Handy–Bessis bounds for a linear rotor in the potential −20 cos θ + 5 cos²θ, with M = 0

A linear rigid rotor at an angle θ to a field has H = J² + V, with V = −20 cos θ + 5 cos²θ, in units of its rotational constant. Its angular momentum about the field is M = 0, and J is not truncated. Bound the lowest level of this sector, E₀.

Bounds, including derived ones, are rounded outwards (lower ones down, upper ones up). Widths and widening factors come from the printed numbers.

Let z = cos θ, with a prime for d/dz. The lowest state has no node, so μₜ = ∫zᵗψ dz are the moments of a positive measure. For a test function h, (H − E)h = R with
  R = (z² − 1)h″ + 2zh′ + (5z² − 20z − E)h.
At E = E₀, ∫Rψ dz = 0. Taking h = zᵗ gives
  5μₜ₊₂ − 20μₜ₊₁ + [t(t + 1) − E]μₜ − t(t − 1)μₜ₋₂ = 0
With μ₀ = 1, in terms of E and μ₁,
  μ₂ = 0.2E + 4μ₁
  μ₃ = 0.8E + 15.6μ₁ + 0.2Eμ₁
  μ₄ = 0.4 + 2.96E + 0.04E² + 57.6μ₁ + 1.6Eμ₁
  μ₅ = 1.6 + 9.92E + 0.32E² + 194.16μ₁ + 9.04Eμ₁ + 0.04E²μ₁
  μ₆ = 4.8 + 28.4E + 1.712E² + 0.008E³ + 555.84μ₁ + 41.28Eμ₁ + 0.48E²μ₁

Their Hankel matrix must be positive, also when weighted by 1 − z². For instance,
  μ₂ − μ₁² = 0.2E + 4μ₁ − μ₁² ≥ 0
  μ₂μ₄ − μ₃² = 0.08E − 0.048E² + 0.008E³ + 1.6μ₁ − 1.6Eμ₁ + 0.16E²μ₁ − 12.96μ₁² + 0.16Eμ₁² − 0.04E²μ₁² ≥ 0
Where that fails, some h has R > 0, which the integral above forbids at E₀. At E = −12,
  h = z² + 0.3
  h′ = 2z
  h″ = 2
  R = 5z⁴ − 20z³ + 19.5z² − 6z + 1.6
R is positive for −1 < z < 1. As h > 0 too, the local energy E + R/h exceeds E, and E₀ > −12 (Barta).
At E = −10.65,
  h = z⁴ + 1.8z³ + 2.43z² + 1.59z + 0.462
  h′ = 4z³ + 5.4z² + 4.86z + 1.59
  h″ = 12z² + 10.8z + 4.86
  R = 5z⁶ − 11z⁵ + 6.8z⁴ + 0.12z³ − 1.0305z² + 0.0735z + 0.0603
R is positive for −1 < z < 1, with minimum 0.0023 at z ≈ 0.911. Also h > 0, so E₀ > −10.65.
At E = −7,
  h = −z² − z + 0.3
  h′ = −2z − 1
  h″ = −2
  R = −5z⁴ + 15z³ + 8.5z² − 15z + 4.1
R is positive for −1 < z < 1, with minimum 0.23 at z ≈ 0.451. Here h changes sign at z ≈ 0.242. Kept only where h < 0, so that hR < 0, the test function is a trial state of energy below E, so E₀ < −7.
At E = −10.63,
  h = −z⁴ − 2.1z³ − 2.4z² − 1.8z − 0.44
  h′ = −4z³ − 6.3z² − 4.8z − 1.8
  h″ = −12z² − 12.6z − 4.8
  R = −5z⁶ + 9.5z⁵ − 0.63z⁴ − 8.523z³ + 5.888z² − 1.334z + 0.1228
R is positive for −1 < z < 1, with minimum 0.0035 at z ≈ 0.770. Here h changes sign at z ≈ −0.392, so E₀ < −10.63.
The table has the best bounds found as more moments are used, each with an exactly checked h. Diagonalization guides the search for E. The interval's width is relative to the first excitation energy in this sector, E₁ − E₀ ≈ 9.85.

moments up to | matrix size | E₀ | width | seconds
z² | 2 | [−15.1, 25.1] | 4.1 | 0.02
z⁴ | 3 | [−11.6, −7.9] | 0.38 | 0.02
z⁶ | 4 | [−10.6482, −10.632] | 0.0016 | 0.02
z⁸ | 5 | [−10.6448, −10.6428] | 2.0×10⁻⁴ | 0.02
z¹⁰ | 6 | [−10.643641, −10.643618] | 2.3×10⁻⁶ | 0.02
z¹² | 7 | [−10.64362988, −10.64362984] | 4.1×10⁻⁹ | 0.04

With moments up to z⁶: leaving out the matrix weighted by 1 − z² widens the interval to [−10.6482, −10.30], by a factor of 21.

Let E* be the lowest level for M = 1. With test functions (1 − z²)^(1/2) h,
  R = (z² − 1)h″ + 4zh′ + (5z² − 20z + 2 − E)h
  5μₜ₊₂ − 20μₜ₊₁ + [(t + 1)(t + 2) − E]μₜ − t(t − 1)μₜ₋₂ = 0
  μ₂ = −0.4 + 0.2E + 4μ₁
  μ₃ = −1.6 + 0.8E + 14.8μ₁ + 0.2Eμ₁
  μ₄ = −5.04 + 2.64E + 0.04E² + 49.6μ₁ + 1.6Eμ₁
At E = −5.414,
  h = z⁴ + 3z³ + 4.66z² + 3.77z + 1.261
  h′ = 4z³ + 9z² + 9.32z + 3.77
  h″ = 12z² + 18z + 9.32
  R = 5z⁶ − 5z⁵ − 1.286z⁴ + 1.892z³ + 0.05424z² − 0.18922z + 0.029054
R is positive for −1 < z < 1, with minimum 0.0051 at z ≈ 0.210. Also h > 0, so E* > −5.414.
At E = −5.39,
  h = −z⁴ − 3.4z³ − 5z² − 4.16z − 1.35
  h′ = −4z³ − 10.2z² − 10z − 4.16
  h″ = −12z² − 20.4z − 10
  R = −5z⁶ + 3z⁵ + 7.61z⁴ − 7.126z³ + 1.5z² + 0.0176z + 0.0235
R is positive for −1 < z < 1, with minimum 0.0077 at z ≈ 0.508. Here h changes sign at z ≈ −0.654, so E* < −5.39.
Moments up to z¹² put E* in [−5.40703265, −5.40703253], and E* − E₀ in [5.23659719, 5.23659735].